Ground-state energy of soft matter in 3 dimensions with the harmonic contact repulsion max(0, 1 − r/2.2)²

Identical classical particles lie in 3 dimensions at mean density 1, with the pair energy v(r) = max(0, 1 − r/2.2)². They may coincide. Bound e₀, the infimum of the energy per particle e over all periodic configurations, with any cell and any number of particles in it.

Bounds are rounded outwards (lower ones down, upper ones up). Unless stated otherwise, gaps come from the printed bounds, and shares of the gap are rounded so that they add up.

Poisson summation gives, for any smooth and rapidly falling radial h,
e = [ĥ(0) − h(0)]/2 + ½ Σ n (v − h)(r) + ½ Σ m ĥ(k),
where n is the mean number of partners at distance r, m ≥ 0 is the Bragg intensity at |k| > 0 (1 for each reciprocal vector of a lattice), and transforms use exp(−2πik·x). The first term is Cohn and Kumar's bound if h ≤ v and ĥ ≥ 0. Numerically v̂(0) = 4.4602, and v̂ stays above −10⁻⁵ up to k = 4.

The best trial crystal from a wider scan, and four of its rivals, with each pair on a site costing v(0) = 1. Both v and e use the unrounded r, and e covers all shells, with the tail bounded.
crystal | per site | first three r (n) on other sites | v(r) | e, at most
bcc | 1 | 1.091 (8), 1.26 (6), 1.782 (12) | 0.254, 0.183, 0.0361 | 1.81142
ideal hcp | 1 | 1.122 (12), 1.587 (6), 1.833 (2) | 0.240, 0.0775, 0.0278 | 1.8247
fcc | 1 | 1.122 (12), 1.587 (6), 1.944 (24) | 0.240, 0.0775, 0.0135 | 1.8343
diamond | 2 | 1.091 (8), 1.782 (24), 2.089 (24) | 0.254, 0.0361, 0.00253 | 1.981
simple cubic | 2 | 1.26 (12), 1.782 (24), 2.182 (16) | 0.183, 0.0361, 6.51×10⁻⁵ | 2.030

A certificate of degree 3. With x = 0.5πr² and y = πk²/0.5, the transform takes x, x², x³ times e⁻ˣ to 1.5 − y, 3.75 − 5y + y², 13.125 − 26.25y + 10.5y² − y³ times 0.5^(−3/2) e⁻ʸ. So
h = (0.822 − 0.104x + 0.389x² − 0.0524x³) e⁻ˣ has
ĥ = 0.5^(−3/2) (1.437 − 0.4655y − 0.1612y² + 0.0524y³) e⁻ʸ.
Interval arithmetic proves h ≤ v and ĥ ≥ 0. It's nearly tight at r = 1.12 (v = 0.2410, h = 0.2407), r = 2.17 (v = 0.0001860, h = 7.971×10⁻⁵) and k = 0.69 (ĥ = 0.00066). With ĥ(0) = 4.0644 it gives e₀ ≥ 1.62.

Higher degrees, verified in the same way, with the best of five widths. Gaps are relative to the correlation energy, 0.4187, by which the upper bound undercuts the 2.2301 of uncorrelated particles. The shells (uncertified) are the first with a weight over 0.001 in the relaxed optimum, the cheapest n, m ≥ 0 that obey Poisson's formula to that degree. No configuration need have them.
degree | x/πr² | r (n) | k (m) | lower bound | gap | seconds (for that width)
3 | 0.5 | 1.124 (13.5), 2.167 (90.7) | 0.694 (0.64) | 1.628 | 44% | 0.03
7 | 0.8 | 1.113 (11.2), 1.55 (8.89), 2.108 (43.9) | 1.117 (11.6), 1.657 (14) | 1.7899 | 5.1% | 0.06
15 | 0.8 | 1.106 (10.3), 1.34 (3.34), 1.667 (7.94) | 1.115 (11.4), 1.561 (7.89) | 1.80638 | 1.2% | 0.09
27 | 1 | 1.101 (9.5), 1.289 (3.78), 1.665 (8.36) | 1.116 (11.5), 1.561 (7.62) | 1.80686 | 1.1% | 0.2
41 | 1 | 1.101 (9.6), 1.294 (3.72), 1.667 (8.33) | 1.116 (11.5), 1.561 (7.63) | 1.80688 | 1.1% | 0.3
So 1.80688 ≤ e₀ ≤ 1.81142.

The gap, from unrounded values, shell by shell in the best trial state:
shell | n or m | share of gap
r = 1.091 | 8 | under 0.1%
r = 1.26 | 6 | under 0.1%
r = 1.782 | 12 | 5.5%
k = 1.122 | 12 | 2.5%
k = 1.587 | 6 | 3.6%
k = 1.944 | 24 | 26.8%
Farther shells supply 61.6%.

The last h also proves e₀ ≥ 2.208285ρ − 0.401405 at every density ρ.